Glauber dynamics of a lattice gas on the pyrochlore lattice

Every site of the pyrochlore lattice (each site has 6 neighbours) has a particle (●) or none (○). A configuration's weight has a factor 1/3 per bond with both ends occupied and 1/3 per particle. At rate 1 each site is redrawn given the rest. Bound the generator's least nonzero decay rate Δ, for all large periodic systems whose sides are multiples of 6 cells.

All bounds and ranges are rounded outwards (lower limits down, upper ones up). The percentage width comes from the printed bounds.

Dobrushin's bound. A one-site difference between two coupled copies heals at rate 1. It spreads to a neighbour no faster than its influence, the total variation by which it changes that neighbour's law. So Δ ≥ 1 − Σ influence. Throughout, outside neighbours are treated as independent, even if shared or adjacent, which only adds cases. A site's law, as one neighbour (the partner) changes, with one row for each value of its odds:
other neighbours | odds ●:○ without the partner | P(●) if the partner is ●, ○ | influence (decimals rounded up)
●●●●● | 1:729 | 1/2188, 1/730 | 0.00092
●●●●○ | 1:243 | 1/730, 1/244 | 243/89060
●●●○○ | 1:81 | 1/244, 1/82 | 81/10004
●●○○○ | 1:27 | 1/82, 1/28 | 27/1148
●○○○○ | 1:9 | 1/28, 1/10 | 9/140
○○○○○ | 1:3 | 1/10, 1/4 | 3/20
Here 1 − (6·0.15) gives Δ ≥ 1/10.

Pairs. Minus the generator is a sum H of projectors hₓ = 1 − (conditional average over site x), which commute unless adjacent, so H² ≥ H + Σ{h,h′} over bonds. Also {h,h′} ≥ −c(h + h′), with c the two sites' maximal correlation given the rest. The largest distinct values:
their odds without each other | joint weights | c²
1:3, 1:3 | [[1,9], [9,27]] | 54²/(10·36·10·36) = 9/400
So the largest c equals the largest influence, and this gains nothing on Dobrushin.

The coefficient of h may depend on the other sites, which h leaves alone. An exact check shows {h,h′} + ah + a′h′ ≥ 0 with these a, listed by the site's odds without its partner, for partner ●, ○:
1:729 → −0.143, 0.661; 1:243 → 0.006, 0.004; 1:81 → 0.171, 0.008; 1:27 → 0.223, 0.022; 1:9 → 0.303, 0.055; 1:3 → 0.415, 0.115
Over its bonds, a site's a add up to −6·0.143 = −0.858 amid ●●●●●●; 0.661 + 5·0.006 = 0.691 amid ●●●●●○; 2·0.004 + 4·0.171 = 0.692 amid ●●●●○○; 3·0.008 + 3·0.223 = 0.693 amid ●●●○○○; 4·0.022 + 2·0.303 = 0.694 amid ●●○○○○; 5·0.055 + 0.415 = 0.69 amid ●○○○○○; 6·0.115 = 0.69 amid ○○○○○○. The largest possible sum is 0.694, so Δ ≥ 0.306.

Clusters. A semidefinite program shares the products in H² among the bonds and the connected sets of k sites, so that each set's Σb{h,h′} + Σah is ≥ 0 for every boundary. Then Δ ≥ 1 − Σa, summed over the sets that contain a site.
k | shapes | boundary cases | Δ ≥ (each a constant) | Δ ≥ (each a depends on the neighbours) | unknowns in the latter | seconds
2 | 1 | 21 | 0.0999 | 0.311 | 12 | 0.03
3 | 2 | 161 | 0.550 | 0.602 | 57 | 0.3
4 | 3 | 881 | 0.701 | 0.721 | 125 | 11
Without the positive products of non-neighbours, k = 4 gives 0.721.

Upper bound. Δ ≤ ⟨H²⟩/⟨H⟩ for any test function. Take Σεₓuₓ, with u = 1, 0 on ●, ○ and ε having phases in multiples of π/3 whose differences have mean cosine −1/3 (averaging over the pattern's symmetric images gives every such bond that mean). With dₓ = hₓuₓ, the ratio is 1 + 2Σ_bonds Re(ε*ε′)⟨dd′⟩/Σ_sites |ε|²⟨d²⟩. Each average lies between its extremes over all boundary conditions of a surrounding patch:
patch | ⟨d²⟩ | ⟨dd′⟩ | Δ ≤
10 sites (0.03 s) | 0.098 to 0.169 | 0.0093 to 0.0238 | 0.890
14 sites (0.05 s) | 0.098 to 0.157 | 0.0093 to 0.0213 | 0.882
20 sites (0.4 s) | 0.098 to 0.136 | 0.0093 to 0.0179 | 0.864
Per cell, the last is 1 + (−8·0.0093)/(4·0.136). So 0.721 ≤ Δ ≤ 0.864, a width of 17% of the upper bound.